Temple and Lehmann bounds for a Klapisch-type model potential in the d wave

In the continuum in three dimensions, H = −½∇² + V(r) in atomic units, with V(r) = −(1 + 4e^(−4r) + 10r e^(−2r))/r. Bound the lowest level E with ℓ = 2, using N-term polynomials in r times r³ e^(−0.35r) or in r² times r³ e^(−0.015r²) as reduced radial functions. Errors are relative to the binding energy.

Bounds are rounded outwards (lower ones down, upper ones up), and Temple's parameter ρ is rounded down. Errors and the gap come from the printed numbers.

Temple's bound, E ≥ ⟨H⟩ − σ²/(ρ − ⟨H⟩) with σ² = ⟨H²⟩ − ⟨H⟩², follows from (H − E)(H − ρ) ≥ 0. It needs a ρ above ⟨H⟩ and no higher than the rest of this sector's spectrum. Interval arithmetic shows V + 3/r² ≥ −0.02831 + 0.0035063208/sinh²(0.076r) − 0.0872765152 sech²(0.076r). That Pöschl–Teller potential, a constant plus ½[α²s(s − 1)/sinh²(αr) − α²b(b + 1) sech²(αr)] with α = 0.076, s = 1.71 and b = 5.02, adds ½[−α²(b − s − 2n)²] to that constant for n nodes. It therefore has its second level at −0.02831 + ½[−(0.076·1.31)²] ≈ −0.03327, so take ρ = −0.034. For reference, node counting gives −0.0564492 < E < −0.0564491. The tables give the N-term Ritz upper bound, that state's variance and Temple bound, and Lehmann's lower bound. Brackets give errors from the middle of the node count's interval.

For u = r³ e^(−0.35r), Hu/u = 0.05/r − 0.06125 − 10e^(−2r) − 4e^(−4r)/r. ⟨1/r⟩ = 7/60 ≈ 0.1166667, ⟨e^(−2r)⟩ = 823543/10460353203 ≈ 0.00007872994 and ⟨e^(−4r)/r⟩ = 823543/646752919740 ≈ 1.273350×10⁻⁶, so ⟨H⟩ ≈ −0.0562091. The square is 0.0025/r² − 0.006125/r + 0.0037515625 − e^(−2r)/r + 1.225e^(−2r) − 0.4e^(−4r)/r² + 0.49e^(−4r)/r + 100e^(−4r) + 80e^(−6r)/r + 16e^(−8r)/r², so ⟨H²⟩ ≈ 0.000040833 − 0.000714583 + 0.003751563 − 0.000035428 + 0.000096444 − 0.000000479 + 0.000000624 + 0.000162555 + 0.000012139 + 0.000000881 ≈ 0.00331455 and σ² ≈ 0.0001551. Temple subtracts 0.0001551/0.02221 ≈ 0.006983.
With u normalized and ru added, the matrices of 1, H and H² are S ≈ [[1, 10], [10, 114.286]], H ≈ [[−0.0562091, −0.564548], [−0.564548, −6.00606]] and G ≈ [[0.00331455, 0.0324989], [0.0324989, 0.337532]]. From the unrounded entries, Ritz's equation is λ² + 0.0797298λ + 0.00132166 ≈ 0. Lehmann's bound, the best Temple bound in the span, is the root below ρ of det(G − ρH − λ(H − ρS)), here λ² + 0.0114306λ − 0.00303559 ≈ 0.
N | Ritz | its σ² | its Temple bound | Lehmann
1 | −0.05620 (0.44%) | 0.000155 | −0.0632 (12%) | −0.0632 (12%)
2 | −0.05622 (0.41%) | 0.000146 | −0.0628 (11%) | −0.0612 (8.4%)
3 | −0.05626 (0.34%) | 0.000147 | −0.0629 (11%) | −0.0591 (4.7%)
4 | −0.05629 (0.28%) | 0.000143 | −0.0628 (11%) | −0.0589 (4.3%)
6 | −0.056356 (0.17%) | 0.000120 | −0.0618 (9.5%) | −0.0585 (3.6%)
8 | −0.056397 (0.092%) | 0.0000880 | −0.0604 (7.0%) | −0.0581 (2.9%)
At N = 8 (0.1 s), the Ritz state's innermost 1% of probability carries 94% of σ², and its outermost 1% carries under 1%. The node count's ρ = −0.0318 would take Lehmann's bound to −0.056505 (0.099%).

For u = r³ e^(−0.015r²), Hu/u = −1/r + 0.105 − 0.00045r² − 10e^(−2r) − 4e^(−4r)/r. ⟨1/r⟩ = 8√3/(75√π) ≈ 0.104235, ⟨r²⟩ = 350/3 ≈ 116.667, ⟨e^(−2r)⟩ ≈ 0.0000108719 and ⟨e^(−4r)/r⟩ ≈ 7.63688×10⁻⁸, so ⟨H⟩ ≈ −0.0518442. The square is 1/r² − 0.21/r + 0.011025 + 0.0009r − 0.0000945r² + 0.0000002025r⁴ + 20e^(−2r)/r − 2.1e^(−2r) + 0.009r²e^(−2r) + 8e^(−4r)/r² − 0.84e^(−4r)/r + 100e^(−4r) + 0.0036r e^(−4r) + 80e^(−6r)/r + 16e^(−8r)/r², so ⟨H²⟩ ≈ 0.012000000 − 0.021889393 + 0.011025000 + 0.009381168 − 0.011025000 + 0.003543750 + 0.000079353 − 0.000022831 + 0.000001105 + 0.000000499 − 0.000000064 + 0.000011170 + 0.000000001 + 0.000000559 + 0.000000033 ≈ 0.00310535 and σ² ≈ 0.0004175. Temple subtracts 0.0004175/0.01784 ≈ 0.02340.
Adding r²u gives S ≈ [[1, 116.667], [116.667, 17500]], H ≈ [[−0.0518442, −6.04975], [−6.04975, −762.741]] and G ≈ [[0.00310535, 0.344482], [0.344482, 42.9677]]. From the unrounded entries, Ritz's equation is λ² + 0.0664474λ + 0.000757090 ≈ 0. Lehmann's is λ² + 0.0364338λ − 0.00268082 ≈ 0.
N | Ritz | its σ² | its Temple bound | Lehmann
1 | −0.0518 (8.2%) | 0.000418 | −0.0753 (33%) | −0.0753 (33%)
2 | −0.0518 (8.2%) | 0.000417 | −0.0753 (33%) | −0.0732 (30%)
3 | −0.0546 (3.3%) | 0.0003152 | −0.0700 (24%) | −0.0642 (14%)
4 | −0.0547 (3.1%) | 0.000328 | −0.0706 (25%) | −0.0636 (13%)
6 | −0.0554 (1.9%) | 0.000307 | −0.0698 (24%) | −0.0611 (8.2%)
8 | −0.05573 (1.3%) | 0.000298 | −0.0695 (23%) | −0.0600 (6.3%)
At N = 8 (1.6 s), the Ritz state's innermost 1% of probability carries 81% of σ², and its outermost 1% carries 2%.

With ρ = −0.034, the tables give at best −0.0581 ≤ E ≤ −0.056397, a gap of 3.0%.